A sum of squares for seven Pauli strings on four qubits

Each site has a spin ½ with Pauli matrices X, Y, Z, and a string is a product of these. Enclose the lowest eigenvalue E₀ of
  (a) H = Y₂ + Y₁X₂ − Y₁Z₃ + Z₁Z₂Z₄ + Z₁Z₃X₄ + Z₂X₃Z₄ + Z₂Y₃Y₄
  (b) H = −4Y₂ + 4Y₁X₂ + 2Y₁Z₃ + 2Z₁Z₂Z₄ − 2Z₁Z₃X₄ + 4Z₂X₃Z₄ + 3Z₂Y₃Y₄
  (c) H = −4Y₂ − 4Y₁X₂ + 3Y₁Z₃ + Z₁Z₂Z₄ + 3Z₁Z₃X₄ − 2Z₂X₃Z₄ − 3Z₂Y₃Y₄

Bounds are rounded outwards (lower ones down, upper ones up). Unless stated otherwise, percentages come from the rounded numbers as printed.

(a) Giving each term its own lowest eigenvalue, E₀ ≥ −7. The aim is to write the energy as a constant plus squares A†A, whose means cannot be negative. In A†A, two strings with real coefficients leave a cross term only if they commute, and a relative factor i reverses that. Take
  A₁ = 2 + 5Z₂Y₃Y₄ − 2iX₂Y₃Y₄ + 2Z₃X₄ + 2iY₁Y₂Y₃Y₄
    A₁†A₁ = 41 + 20Z₂Y₃Y₄ + 8Z₃X₄ + 20Y₂ + 20Z₂X₃Z₄ + 20Y₁X₂
  A₂ = 2 + Z₁Z₂Z₄ − 2Z₃X₄
    A₂² = 9 + 4Z₁Z₂Z₄ − 8Z₃X₄
  A₃ = 8 − 5Y₁Z₃ + 4Z₁Z₂Z₄ + 5Z₁Z₃X₄
    A₃² = 130 − 80Y₁Z₃ + 64Z₁Z₂Z₄ + 80Z₁Z₃X₄
Let W = 4A₁†A₁ + 4A₂² + A₃², and compare it with the energy term by term:
operator | coefficient in W | in 80H
Y₂ | 4·20 = 80 | 80
Y₁X₂ | 4·20 = 80 | 80
Y₁Z₃ | −80 | −80
Z₁Z₂Z₄ | 4·4 + 64 = 80 | 80
Z₁Z₃X₄ | 80 | 80
Z₂X₃Z₄ | 4·20 = 80 | 80
Z₂Y₃Y₄ | 4·20 = 80 | 80
Z₃X₄ | 4·8 + 4·(−8) = 0 | 0
1 | 4·41 + 4·9 + 130 = 330 | 0
So 80H = W − 330. As ⟨W⟩ ≥ 0, E₀ ≥ −33/8 = −4.125.

For an upper bound, start from the uniform mixture with Z₁Z₃X₄ = Z₂X₃Z₄ = Z₂Y₃Y₄ = −1. With c = cos θ and s = sin θ, U = exp(iθG/2) has U†PU = cP + i·sPG if P anticommutes with G. Apply U in turn for
  G = X₂X₃Z₄, c₁ = 15/17, s₁ = 8/17
  G = Z₂Z₃Y₄, c₂ = 12/13, s₂ = 5/13
  G = X₁X₄, c₃ = 12/13, s₃ = −5/13
  G = Y₁Y₂X₃Z₄, c₄ = 24/25, s₄ = −7/25
Only products of the fixed strings have nonzero means in the starting state, so ⟨Y₂⟩ = −s₁c₂ = −96/221, ⟨Y₁X₂⟩ = c₁c₃s₄ = −252/1105, ⟨Y₁Z₃⟩ = −c₂s₃c₄ = 288/845, ⟨Z₁Z₂Z₄⟩ = −s₂ = −5/13, ⟨Z₁Z₃X₄⟩ = −c₂c₃c₄ = −3456/4225, ⟨Z₂X₃Z₄⟩ = −c₁c₃c₄ = −864/1105, ⟨Z₂Y₃Y₄⟩ = −c₁c₂c₃c₄ = −10368/14365. This gives ⟨H⟩ = −96/221 − 252/1105 − 288/845 − 5/13 − 3456/4225 − 864/1105 − 10368/14365 ≤ −3.7095.

Hence −4.125 ≤ E₀ ≤ −3.7095, a gap of 11% of the trial energy's depth below the spectrum's mean (at 0). Numerically (uncertified) E₀ ≈ −4.0263, so the upper bound has 76% of the slack. Of the unrounded lower bound's slack in the ground state, in shares rounded to add up, the squares in turn hold 52%, 7%, 41%.

(b) Term by term, E₀ ≥ −21. Take
  A₁ = 2 + Z₁Z₂Z₄ − 2Z₃X₄
    A₁² = 9 + 4Z₁Z₂Z₄ − 8Z₃X₄
  A₂ = 3 − 5Z₁Z₃X₄ + 3iX₁X₄ + 2iZ₂Z₃Y₄
    A₂†A₂ = 47 − 30Z₁Z₃X₄ + 30Y₁Z₃ + 20Z₁Z₂Z₄
  A₃ = 3 + 9Z₂Y₃Y₄ + 4iX₂Y₃Y₄ + 4Z₃X₄ + 4iY₁Y₂Y₃Y₄
    A₃†A₃ = 138 + 54Z₂Y₃Y₄ + 24Z₃X₄ − 72Y₂ + 72Z₂X₃Z₄ + 72Y₁X₂
Let W = 15A₁² + 6A₂†A₂ + 5A₃†A₃:
operator | in W | in 90H
Y₂ | 5·(−72) = −360 | −360
Y₁X₂ | 5·72 = 360 | 360
Y₁Z₃ | 6·30 = 180 | 180
Z₁Z₂Z₄ | 15·4 + 6·20 = 180 | 180
Z₁Z₃X₄ | 6·(−30) = −180 | −180
Z₂X₃Z₄ | 5·72 = 360 | 360
Z₂Y₃Y₄ | 5·54 = 270 | 270
Z₃X₄ | 15·(−8) + 5·24 = 0 | 0
1 | 15·9 + 6·47 + 5·138 = 1107 | 0
So 90H = W − 1107. Thus E₀ ≥ −123/10 = −12.3.

For an upper bound, start from the uniform mixture with Z₁Z₃X₄ = 1, Z₂X₃Z₄ = Z₂Y₃Y₄ = −1. Apply U in turn for
  G = X₂X₃Z₄, c₁ = 15/17, s₁ = −8/17
  G = X₁X₂Z₃X₄, c₂ = 12/13, s₂ = −5/13
  G = Z₁Y₃X₄, c₃ = 24/25, s₃ = −7/25
  G = X₁X₄, c₄ = 40/41, s₄ = −9/41
Then ⟨Y₂⟩ = −s₁c₂ = 96/221, ⟨Y₁X₂⟩ = s₂c₃c₄ = −192/533, ⟨Y₁Z₃⟩ = c₂c₃s₄ = −2592/13325, ⟨Z₁Z₂Z₄⟩ = c₁c₂s₃ = −252/1105, ⟨Z₁Z₃X₄⟩ = c₂c₃c₄ = 2304/2665, ⟨Z₂X₃Z₄⟩ = −c₁c₂c₄ = −7200/9061, ⟨Z₂Y₃Y₄⟩ = −c₁c₂c₃c₄ = −6912/9061. This gives ⟨H⟩ = −4·(96/221) + 4·(−192/533) + 2·(−2592/13325) + 2·(−252/1105) − 2·(2304/2665) + 4·(−7200/9061) + 3·(−6912/9061) ≤ −11.2196.

Hence −12.3 ≤ E₀ ≤ −11.2196, a gap of 9.6% of the trial energy's depth below the spectrum's mean (at 0). Numerically E₀ ≈ −12.1030, so the upper bound has 82% of the slack. The squares hold 16%, 45%, 39%.

(c) Term by term, E₀ ≥ −20. Take
  A₁ = 3 + 4Z₁Z₃X₄ − 3iX₁X₄ − iZ₂Z₃Y₄
    A₁†A₁ = 35 + 24Z₁Z₃X₄ + 24Y₁Z₃ + 8Z₁Z₂Z₄
  A₂ = 4 − 8Y₁X₂ + 4iY₁Z₂ − 2iY₁Y₂X₃Z₄ − 3iY₁Y₂Y₃Y₄
    A₂†A₂ = 109 − 64Y₁X₂ − 64Y₂ − 32Z₂X₃Z₄ − 48Z₂Y₃Y₄ + 12Z₃X₄
Let W = 2A₁†A₁ + A₂†A₂:
operator | in W | in 16H
Y₂ | −64 | −64
Y₁X₂ | −64 | −64
Y₁Z₃ | 2·24 = 48 | 48
Z₁Z₂Z₄ | 2·8 = 16 | 16
Z₁Z₃X₄ | 2·24 = 48 | 48
Z₂X₃Z₄ | −32 | −32
Z₂Y₃Y₄ | −48 | −48
Z₃X₄ | 12 | 0
1 | 2·35 + 109 = 179 | 0
So 16H = W − 179 − 12Z₃X₄. As ⟨W⟩ ≥ 0 and no string's mean exceeds 1 in size, E₀ ≥ (−179 − 12)/16 = −191/16 = −11.9375.

For an upper bound, take these blocks side by side (unnormalized, with Z = 1 on ↑):
  i|↑⟩ + 2|↓⟩ on site 1, with ⟨Y₁⟩ = −4/5, ⟨Z₁⟩ = −3/5
  6|↑↑↑⟩ + 6|↑↑↓⟩ + 2|↑↓↑⟩ − 2|↑↓↓⟩ + (−4 + 4i)|↓↑↑⟩ + (−4 + 5i)|↓↑↓⟩ + (1 − i)|↓↓↑⟩ + (−1 + i)|↓↓↓⟩ on sites 2, 3 and 4, with ⟨X₂⟩ = −88/157, ⟨Y₂⟩ = 100/157, ⟨Z₃⟩ = 133/157, ⟨Z₂Z₄⟩ = 9/157, ⟨Z₃X₄⟩ = 156/157, ⟨Z₂X₃Z₄⟩ = ⟨Z₂Y₃Y₄⟩ = 82/157
A term's mean is the product of its parts' means in the blocks. This gives ⟨H⟩ = −4·(100/157) − 4·(−4/5)·(−88/157) + 3·(−4/5)·(133/157) + (−3/5)·(9/157) + 3·(−3/5)·(156/157) − 2·(82/157) − 3·(82/157) = −1697/157 ≤ −10.8089.

Hence −11.9375 ≤ E₀ ≤ −10.8089, a gap of 10% of the trial energy's depth below the spectrum's mean (at 0). Numerically E₀ ≈ −11.8542, so the upper bound has 93% of the slack. The squares hold 51%, 35%, and the leftover terms 14%.